Onsager's bound for 50 line charges in a round harmonic trap

50 classical line charges (or point vortices) move in a plane: 40 of kind A (charge q = 1) and 10 of kind B (charge q = 13). A pair at distance r has the energy −qq′ ln r, and the trap gives each particle qρ²/2, where ρ is its distance from the centre. Enclose the lowest energy E₀.

Bounds are rounded outwards (lower ones down, upper ones up). Gaps come from the printed bounds, and shares of the gap are rounded so that they add up.

Onsager's idea is to smear each charge over a disc of radius a. By Newton's theorem that can only lower the repulsions, and it adds the self-energy q²(1/8 − ½ ln a). The result is a charged fluid, whose energy is convex in its density, so it can't lie below the fluid's equilibrium.

The fluid. A layer that encloses the charge y balances at ρ² = y, and adds (y/2)(1 − ln y) per unit charge, whose integral is y²(3/8 − ¼ ln y). Here y runs from 0 to 170, so ρ runs from 0 to 13.0384 and the energy is −26268.644.

Smearing also raises a particle's trap energy by (1/4)qa². The two costs are least at a² = q, when the disc has the fluid's density, and then total q²(3/8 − ½ ln a). The table uses the unrounded a.
kind | a | cost each | cost in all
A | 1 | 0.375 | 15.000
B | 3.6056 | −44.99411 | −449.941
Subtracting (−434.941) gives E₀ ≥ −25833.71.

The best of 300 numerical descents gives −25833.71 ≤ E₀ ≤ −25832.29. Its particles lie at these ρ:
kind | fluid | crystal | 2a | median distance to the nearest particle of any kind
A | 0.00–13.04 | 4 at 3.27–3.79, 4 at 5.14–5.50, 2 at 6.14–6.21, 1 at 8.18, 5 at 10.26–10.85, 24 at 11.63–12.33 | 2.00 | 1.69
B | 0.00–13.04 | 2 at 3.21–3.46, 2 at 7.60–7.93, 6 at 9.58–9.75 | 7.21 | 4.23

Overlapping discs account for 13.8% of the gap (uncertified, from unrounded values): 32 AA pairs within 2.00, the closest at 1.57 (3.2%); 49 AB pairs within 4.61, the closest at 4.14 (5.2%) and 14 BB pairs within 7.21, the closest at 6.67 (5.4%). The rest is the smeared crystal's energy above the fluid's. Relative to Σq² = 1730, the gap is 0.082%. Other shapes, each at its best size, do no better:
smearing | lower bound | gap
hollow rings | −25917.3 | 4.9%
Gaussian clouds | −25867.1 | 2.0%
discs of one radius, 3.19 | −25914.0 | 4.7%